A bound from hypervirial identities for a quadratic-plus-quartic potential in four dimensions

(a) A particle in four dimensions has H = −∇² + V with V = r⁴/4 + r²/4 (ħ²/2m = 1). E₀ is its lowest energy with angular momentum ℓ = 3. Bound E₀ from below using only the relations between the moments of an eigenstate.
(b) As in (a), with V = 2r⁴ + r²/4.
(c) As in (a), with V = 4r⁴ + r²/4.

Bounds are rounded outwards (lower ones down, upper ones up). Gaps and percentages come from the rounded numbers as printed.

(a) Writing ψ = r³Yf(r), with Y a spherical harmonic, makes f a radial function in 10 dimensions, with ∇²f = f″ + 9f′/r and weight r⁹.

In an eigenstate the commutator of H with rⁿ⁺¹ d/dr averages to zero. Eliminating f′² by the equation of motion leaves E⟨rⁿ⟩ = ⟨rⁿV + rⁿ⁺¹V′/(2n + 2)⟩ − (n(n − 8)(n + 8)/(4(n + 1)))⟨rⁿ⁻²⟩. A combination of these reads E⟨w⟩ = ⟨wU⟩, and if its weight w(r) is positive then E ≥ inf U.

Here
  n = 2: E⟨r²⟩ = ⟨5r⁶/12 + r⁴/3 + 10⟩
The weight w = r² gives wU = 5r⁶/12 + r⁴/3 + 10, and
  r²(U − 43/6) = 5r⁶/12 + r⁴/3 − 43r²/6 + 10 = (5/12)r²(r² − 2)² + 2(r² − 53/24)² + 71/288 ≥ 0
so E₀ ≥ 43/6 > 7.16.

Upper bound. The mean energy of any trial state is at least E₀. Take f = φ = e^(−3r²/4), so that f′/φ = −3r/2. Averaging over the normalized φ², ⟨rⁿ⁺²⟩/⟨rⁿ⟩ = (n + 10)/3, so ⟨r²⟩ = 10/3 and ⟨r⁴⟩ = 40/3. Then
  kinetic = ⟨9r²/4⟩ = 15/2
  potential = ⟨r⁴/4 + r²/4⟩ = 10/3 + 5/6 = 25/6
and E₀ ≤ 15/2 + 25/6 = 35/3 < 11.67.

So 7.16 ≤ E₀ ≤ 11.67, a gap of 39% of the height above the bottom of the well. Numerically (uncertified) E₀ ≈ 11.618. On the same scale the lower bound misses it by 38%, and the upper by 0.45%.

(b) Here
  n = 2: E⟨r²⟩ = ⟨10r⁶/3 + r⁴/3 + 10⟩
The weight w = r² gives wU = 10r⁶/3 + r⁴/3 + 10, and
  r²(U − 40/3) = 10r⁶/3 + r⁴/3 − 40r²/3 + 10 = (10/3)r²(r² − 1)² + 7(r² − 25/21)² + 5/63 ≥ 0
so E₀ ≥ 40/3 > 13.333.

Upper bound. Take f = φ = r e^(−7r²/4), so that f′/φ = 1/r − 7r/2. Averaging over the normalized φ², ⟨rⁿ⁺²⟩/⟨rⁿ⟩ = (n + 12)/7, so ⟨1/r²⟩ = 7/10, ⟨r²⟩ = 12/7 and ⟨r⁴⟩ = 24/7. Then
  kinetic = ⟨49r²/4 − 7 + 1/r²⟩ = 21 − 7 + 7/10 = 147/10
  potential = ⟨2r⁴ + r²/4⟩ = 48/7 + 3/7 = 51/7
and E₀ ≤ 147/10 + 51/7 = 1539/70 < 21.986.

So 13.333 ≤ E₀ ≤ 21.986, a gap of 39% of the height above the bottom of the well. Numerically (uncertified) E₀ ≈ 21.9528. On the same scale the lower bound misses it by 39%, and the upper by 0.15%.

(c) Here
  n = 2: E⟨r²⟩ = ⟨20r⁶/3 + r⁴/3 + 10⟩
The weight w = r² gives wU = 20r⁶/3 + r⁴/3 + 10, and
  r²(U − 84/5) = 20r⁶/3 + r⁴/3 − 84r²/5 + 10 = (r² − 9/10)²(20r²/3 + 37/3) + 1/100 ≥ 0
so E₀ ≥ 84/5 = 16.8.

Upper bound. Take f = φ = √r·e^(−2r²), so that f′/φ = 1/(2r) − 4r. Averaging over the normalized φ², ⟨rⁿ⁺²⟩/⟨rⁿ⟩ = (n + 11)/8, so ⟨1/r²⟩ = 8/9, ⟨r²⟩ = 11/8 and ⟨r⁴⟩ = 143/64. Then
  kinetic = ⟨16r² − 4 + 1/(4r²)⟩ = 22 − 4 + 2/9 = 164/9
  potential = ⟨4r⁴ + r²/4⟩ = 143/16 + 11/32 = 297/32
and E₀ ≤ 164/9 + 297/32 = 7921/288 < 27.504.

So 16.800 ≤ E₀ ≤ 27.504, a gap of 39% of the height above the bottom of the well. Numerically (uncertified) E₀ ≈ 27.4561. On the same scale the lower bound misses it by 39%, and the upper by 0.17%.